From DQG towards DQG+T1+T2, one inequality at a time: CHSBr with C–S at 2.3 Å, (8e, 7o)

The model geometry is planar Cs, with these bond lengths in Å: C–S 1.60; C–Br 1.89; C–H 1.10. Angles: Br–C–S 126°, H–C–S 125°. From there C–S is set to 2.3 Å, the pieces moving rigidly. H is the Coulomb Hamiltonian of 8 electrons in the 7 natural orbitals of a ¹A′ CASSCF/cc-pVDZ solution, with 25 inner orbitals (20 a′, 5 a″) kept full. This finite model is defined by its integrals in double precision, and its lower bounds say nothing about the continuum.

Orbitals (Cs labels; main atomic weights):
1 (a″): Br 4pπ
2 (a′): σ(C–Br); Br 4p 56%, C 2p 30%
3 (a′): σ(C–S); S 3p 47%, C 2p 36%
4 (a″): π(C–S); S 3p 62%, C 2p 36%
5 (a″): π*(C–S); C 2p 56%, S 3p 37%
6 (a′): σ*(C–S); S 3p 51%, C 2p 25%
7 (a′): σ*(C–Br); C 2p 44%, Br 4p 39%

The determinant Φ with occupations |2222000⟩ lies at −3008.1505 hartree. E is H's lowest singlet eigenvalue, in millihartree (mEh) from there, and −E will be called the correlation energy. Starting from the DQG lower bound, how much does each short violated inequality of type T1 or T2 buy?

Energy bounds are rounded outwards (lower ones down, upper ones up). The gaps and percentages that follow come from the printed numbers.

⟨H⟩ is linear in the one- and two-electron density matrices (the moments), so its minimum under conditions that every state obeys is a lower bound, here certified in interval arithmetic. The minimizing moments are called the optimum. With annihilators a, occupations n = a†a and their total N, ⟨B†B⟩ ≥ 0 for any linear combination B of monomials aa (D), a†a† (Q) or a†a (G). For aaa (T1) or a†aa (T2), the three-electron terms cancel in ⟨B†B + BB†⟩ ≥ 0. The moments are spin-invariant, and obey the sum rules ⟨X(N − 8)⟩ = ⟨XS_z⟩ = 0 for X = 1 or a†a.

Full CI (254 ¹A′ functions) gives a state Ψ with the leading weights |2222000⟩ 0.764, |2220200⟩ 0.118, |2211110⟩ 0.045, |2202020⟩ 0.025, |2200220⟩ 0.012, |2022002⟩ 0.0083 and occupations 1.992, 1.961, 1.864, 1.672, 0.335, 0.138, 0.038. Ψ proves E ≤ −158.609 and is numerically exact, so a lower bound's gap to that is its own slack. DQG gives E ≥ −171.67, a gap of 8.2% of the correlation energy, and DQG+T1+T2 gives E ≥ −160.354 (1.1%, in 2.3 s). Each step below finds a few monomials that expose a violation in the last optimum, imposes the condition on all their combinations (a small block of its matrix), and minimizes again. Progress is given as a share of the way from DQG to DQG+T1+T2. Moments are uncertified, and those of the DQG optimum include the occupations 1.985, 1.953, 1.856, 1.685, 0.317, 0.155, 0.049.

Step 1. The optimum violates T2 on orbitals 3 [σ(C–S)], 5 [π*(C–S)] and 6 [σ*(C–S)]. Take B₁ = a†₃↓a₆↑a₃↑ and B₂ = a†₅↓a₆↑a₅↑ (braces are anticommutators).
rounded mean of | Ψ | DQG
{B₁†, B₁} = n₃↑(1−n₃↓)n₆↑ + (1−n₃↑)n₃↓(1−n₆↑) = n₃↓ − n₃↑n₃↓ + n₃↑n₆↑ − n₃↓n₆↑ | 0.017 | 0.010
{B₂†, B₂} = n₅↑(1−n₅↓)n₆↑ + (1−n₅↑)n₅↓(1−n₆↑) | 0.006 | 0.002
{B₁†, B₂} = [n₆↑ + (1−n₆↑)]a†₃↑a†₅↓a₅↑a₃↓ = a†₃↑a†₅↓a₅↑a₃↓ | 0.005 | 0.011
In the last column the cross term's size exceeds the Cauchy–Schwarz limit √(0.010×0.002) = 0.004. For B = B₁ − B₂, ⟨B†B + BB†⟩ = 0.010 + 0.002 − 2×0.011 = −0.010, against 0.013 in Ψ. Then E ≥ −171.51, up by 0.16, and 1.4% of the way.

Step 2. The optimum violates T1 on orbitals 3 [σ(C–S)], 4 [π(C–S)], 5 [π*(C–S)] and 6 [σ*(C–S)]. Take B₁ = a₆↓a₆↑a₃↑ and B₂ = a₆↑a₅↑a₄↓.
rounded mean of | Ψ | after step 1
{B₁†, B₁} = n₃↑n₆↑n₆↓ + (1−n₃↑)(1−n₆↑)(1−n₆↓) = 1 − n₃↑ − n₆↑ − n₆↓ + n₃↑n₆↑ + n₃↑n₆↓ + n₆↑n₆↓ | 0.003 | 0.002
{B₂†, B₂} = n₄↓n₅↑n₆↑ + (1−n₄↓)(1−n₅↑)(1−n₆↑) | 0.004 | 0.002
{B₁†, B₂} = −[n₆↑ + (1−n₆↑)]a†₃↑a†₆↓a₅↑a₄↓ = −a†₃↑a†₆↓a₅↑a₄↓ | −0.002 | −0.006
In the last column the cross term's size exceeds the Cauchy–Schwarz limit √(0.002×0.002) = 0.002. For B = B₁ + B₂, ⟨B†B + BB†⟩ = 0.002 + 0.002 − 2×0.006 = −0.008, against 0.003 in Ψ. Then E ≥ −171.36, up by 0.15, and 2.7% of the way.

Step 3. The optimum violates T1 on orbitals 3 [σ(C–S)], 4 [π(C–S)] and 6 [σ*(C–S)]. For B = a₆↑a₄↑a₃↑, {B†, B} = n₃↑n₄↑n₆↑ + (1−n₃↑)(1−n₄↑)(1−n₆↑) = 1 − n₃↑ − n₄↑ − n₆↑ + n₃↑n₄↑ + n₃↑n₆↑ + n₄↑n₆↑ has the mean 0.001 in Ψ, but −0.004 in that optimum. Then E ≥ −171.14, up by 0.22, and 4.7% of the way.

Step 4. The optimum violates T1 on orbitals 2 [σ(C–Br)], 3 [σ(C–S)], 6 [σ*(C–S)] and 7 [σ*(C–Br)]. Take B₁ = a₇↑a₆↑a₃↑ and B₂ = a₇↑a₆↑a₂↑.
rounded mean of | Ψ | after step 3
{B₁†, B₁} = n₃↑n₆↑n₇↑ + (1−n₃↑)(1−n₆↑)(1−n₇↑) = 1 − n₃↑ − n₆↑ − n₇↑ + n₃↑n₆↑ + n₃↑n₇↑ + n₆↑n₇↑ | 0.0092 | 0.0023
{B₂†, B₂} = n₂↑n₆↑n₇↑ + (1−n₂↑)(1−n₆↑)(1−n₇↑) | 0.0010 | −0.0004
{B₁†, B₂} = [n₆↑n₇↑ − (1−n₆↑)(1−n₇↑)]a†₃↑a₂↑ = −(1 − n₆↑ − n₇↑)a†₃↑a₂↑ | −0.0013 | −0.0043
The last column's −0.0004 for B₂ is already impossible, and the cross term makes it worse. For B = B₁ + B₂, ⟨B†B + BB†⟩ = 0.0023 − 0.0004 − 2×0.0043 = −0.0067, against 0.0076 in Ψ. Then E ≥ −171.00, up by 0.14, and 5.9% of the way.

Step 5. The optimum violates T2 on orbitals 2 [σ(C–Br)], 4 [π(C–S)], 5 [π*(C–S)] and 7 [σ*(C–Br)]. Take B₁ = a†₅↓a₇↑a₂↑ and B₂ = a†₄↓a₇↑a₂↑.
rounded mean of | Ψ | after step 4
{B₁†, B₁} = n₂↑(1−n₅↓)n₇↑ + (1−n₂↑)n₅↓(1−n₇↑) = n₅↓ − n₂↑n₅↓ + n₂↑n₇↑ − n₅↓n₇↑ | 0.0016 | 0.0004
{B₂†, B₂} = n₂↑(1−n₄↓)n₇↑ + (1−n₂↑)n₄↓(1−n₇↑) | 0.0018 | −0.0004
{B₁†, B₂} = −[n₂↑n₇↑ − (1−n₂↑)(1−n₇↑)]a†₄↓a₅↓ = (1 − n₂↑ − n₇↑)a†₄↓a₅↓ | 0.0002 | 0.0027
The last column's −0.0004 for B₂ is already impossible, and the cross term makes it worse. For B = B₁ − B₂, ⟨B†B + BB†⟩ = 0.0004 − 0.0004 − 2×0.0027 = −0.0054, against 0.0030 in Ψ. Then E ≥ −170.82, up by 0.18, and 7.5% of the way.

Step 6. The optimum violates T2 on orbitals 3 [σ(C–S)], 4 [π(C–S)], 5 [π*(C–S)] and 6 [σ*(C–S)]. Take B₁ = a†₆↓a₅↓a₅↑ and B₂ = a†₃↓a₅↓a₄↑.
rounded mean of | Ψ | after step 5
{B₁†, B₁} = n₅↑n₅↓(1−n₆↓) + (1−n₅↑)(1−n₅↓)n₆↓ = n₆↓ + n₅↑n₅↓ − n₅↑n₆↓ − n₅↓n₆↓ | 0.1535 | 0.1523
{B₂†, B₂} = (1−n₃↓)n₄↑n₅↓ + n₃↓(1−n₄↑)(1−n₅↓) | 0.0057 | 0.0010
{B₁†, B₂} = [n₅↓ + (1−n₅↓)]a†₃↓a†₅↑a₆↓a₄↑ = a†₃↓a†₅↑a₆↓a₄↑ | −0.0137 | −0.0272
In the last column the cross term's size exceeds the Cauchy–Schwarz limit √(0.1523×0.0010) = 0.0123. For B = B₁ + 4B₂, ⟨B†B + BB†⟩ = 0.1523 + 16×0.0010 − 8×0.0272 = −0.0493, against 0.1351 in Ψ. Then E ≥ −170.74, up by 0.08, and 8.2% of the way.

Step 7. The optimum violates T1 on orbitals 3 [σ(C–S)], 4 [π(C–S)], 5 [π*(C–S)] and 6 [σ*(C–S)]. Take B₁ = a₅↓a₄↑a₃↑ and B₂ = a₆↓a₆↑a₃↑.
rounded mean of | Ψ | after step 6
{B₁†, B₁} = n₃↑n₄↑n₅↓ + (1−n₃↑)(1−n₄↑)(1−n₅↓) = 1 − n₃↑ − n₄↑ − n₅↓ + n₃↑n₄↑ + n₃↑n₅↓ + n₄↑n₅↓ | 0.0064 | 0.0031
{B₂†, B₂} = n₃↑n₆↑n₆↓ + (1−n₃↑)(1−n₆↑)(1−n₆↓) | 0.0032 | 0.0027
{B₁†, B₂} = [n₃↑ + (1−n₃↑)]a†₄↑a†₅↓a₆↓a₆↑ = a†₄↑a†₅↓a₆↓a₆↑ | −0.0011 | 0.0057
In the last column the cross term's size exceeds the Cauchy–Schwarz limit √(0.0031×0.0027) = 0.0029. For B = B₁ − B₂, ⟨B†B + BB†⟩ = 0.0031 + 0.0027 − 2×0.0057 = −0.0056, against 0.0118 in Ψ. Then E ≥ −170.72, up by 0.02, and 8.4% of the way.

Step 8. The optimum violates T2 on orbitals 3 [σ(C–S)], 4 [π(C–S)] and 6 [σ*(C–S)]. Take B₁ = a†₆↓a₆↑a₃↑ and B₂ = a†₄↓a₄↑a₃↑.
rounded mean of | Ψ | after step 7
{B₁†, B₁} = n₃↑n₆↑(1−n₆↓) + (1−n₃↑)(1−n₆↑)n₆↓ = n₆↓ + n₃↑n₆↑ − n₃↑n₆↓ − n₆↑n₆↓ | 0.0183 | 0.0125
{B₂†, B₂} = n₃↑n₄↑(1−n₄↓) + (1−n₃↑)(1−n₄↑)n₄↓ | 0.0044 | 0.0028
{B₁†, B₂} = [n₃↑ + (1−n₃↑)]a†₄↓a†₆↑a₆↓a₄↑ = a†₄↓a†₆↑a₆↓a₄↑ | 0.0046 | 0.0093
In the last column the cross term's size exceeds the Cauchy–Schwarz limit √(0.0125×0.0028) = 0.0059. For B = B₁ − 2B₂, ⟨B†B + BB†⟩ = 0.0125 + 4×0.0028 − 4×0.0093 = −0.0135, against 0.0175 in Ψ. Then E ≥ −170.69, up by 0.03, and 8.7% of the way.

Some later steps, taken in the same way:
step | type | the block's lowest eigenvalue | E ≥ | of the way | gap over −E
10 | T2 | −0.0025 | −170.56 | 9.8% | 7.5%
15 | T1 | −0.0030 | −170.12 | 14% | 7.3%
20 | T1 | −0.0021 | −169.89 | 16% | 7.1%
30 | T2 | −0.0014 | −169.28 | 21% | 6.7%
40 | T2 | −0.00078 | −168.97 | 24% | 6.5%

At step 10, withdrawing the block of step 1, 2, 3, 4, 5, 6, 7 or 8 would cost 0.10, 0.02, 0.12, 0.15, 0.24, under 0.01, 0.02 or 0.05 mEh. After step 40, the whole matrices still have an eigenvalue of −0.011 in T1 and −0.017 in T2.